6 repelling beads joined by 9 springs

Classical beads a to f move in a plane. Each of the springs ab, ac, ad, bc, bd, be, cd, ce, ef has the energy r²/2, and each of the 15 pairs of beads adds 1/r, r being their distance. Springs can cross. Enclose the lowest energy E₀.

Bounds are rounded outwards (lower ones down, upper ones up), the best c down, and energies in other dimensions up. Unless stated otherwise, gaps come from the printed bounds, and shares of the gap are rounded so that they add up.

For any w > 0, 1/r ≥ m(w) − wr²/2 with m = (3/2)w^(1/3), and equality at w = 1/r³. Giving each pair a weight w leaves Σ m(w) plus a quadratic form in the positions, with the matrix Ω = L − L(w), where L is the springs' graph Laplacian and L(w) that of the weights. So Ω ⪰ 0 proves E₀ ≥ Σ m(w).

Equal weights. The degrees are 3, 4, 4, 3, 3, 1, and det(λ − L) = λ(λ − 3)(λ − 4)(λ − 5)(λ² − 6λ + 4). Its lowest nonzero root, 0.7639, must cover the eigenvalue 6w of L(w), so w = 0.1273 (rounded down) and E₀ ≥ 11.31.

Paths. There are 9, 4, 2 pairs at graph distances D = 1, 2, 3. Try w = c/D³. By Cauchy–Schwarz a pair's r² is at most D times the sum of r² along a shortest path, so it loads each spring there by c/D², shared equally among such paths. The loads, divided by c, are
ef: 1 + 2/4 + 2/9 = 1.7222
be ce: 1 + 2/4 + 1/9 = 1.6111
ab ac bd cd: 1 + (1/2)/4 + (1/2)/9 = 1.1806
ad bc: 1
Loads up to 1 keep Ω ⪰ 0, so c ≈ 0.581. The unrounded c gives m ≈ 1.2514, 0.6257, 0.4171 and E₀ ≥ 14.59. Testing Ω directly allows c = 0.6415, for 15.09.

Free weights. E is convex in the Gram matrix of the beads, so its minimum in 5 dimensions is easy to find, and its unrounded distances give the best w, here rounded down.
pairs | D | r | w | m | r in 2D
ab ac bd cd | 1 | 1.074 | 0.806 | 1.3959 | 0.94–1.28
ad | 1 | 0.963 | 1.11 | 1.5531 | 0.89
bc | 1 | 0.898 | 1.37 | 1.6660 | 0.83
be ce | 1 | 1.216 | 0.556 | 1.2334 | 1.20
ef | 1 | 1.214 | 0.559 | 1.2356 | 1.21
ae de | 2 | 2.037 | 0.118 | 0.7357 | 2.12
bf cf | 2 | 2.386 | 0.0735 | 0.6283 | 2.38
af df | 3 | 3.229 | 0.0297 | 0.4645 | 3.31
Ω has the diagonal 0.13, 0.389, 0.389, 0.13, 1.093, 0.235, and exact elimination finds only the positive pivots 0.130, 0.1, 0.03, 0.03, 0.004. So E₀ ≥ 16.16. Weights of 14 digits (<0.01 s) give 16.17, and with the best of 150 descents in 2D,
16.17 ≤ E₀ ≤ 16.34.

Relative to the upper bound, the gap is 31% with equal weights, 11% with paths, 7.6% with the best c and 1.0% with free weights. The relaxed optimum spans 3 dimensions (numerically), with Σx² = 7.69, 0.464, 0.404 along its principal axes. The trial has Σx² = 8.11, 0.742. Of the gap, from unrounded values, 1.3% is the quadratic form Ω, and the tangents lose 98.7%, led by the rows of ab (84.7%), ad (6.5%) and bc (5.5%). The best energies found in 1D (17.93) and in 3D (16.18) obey the same bound.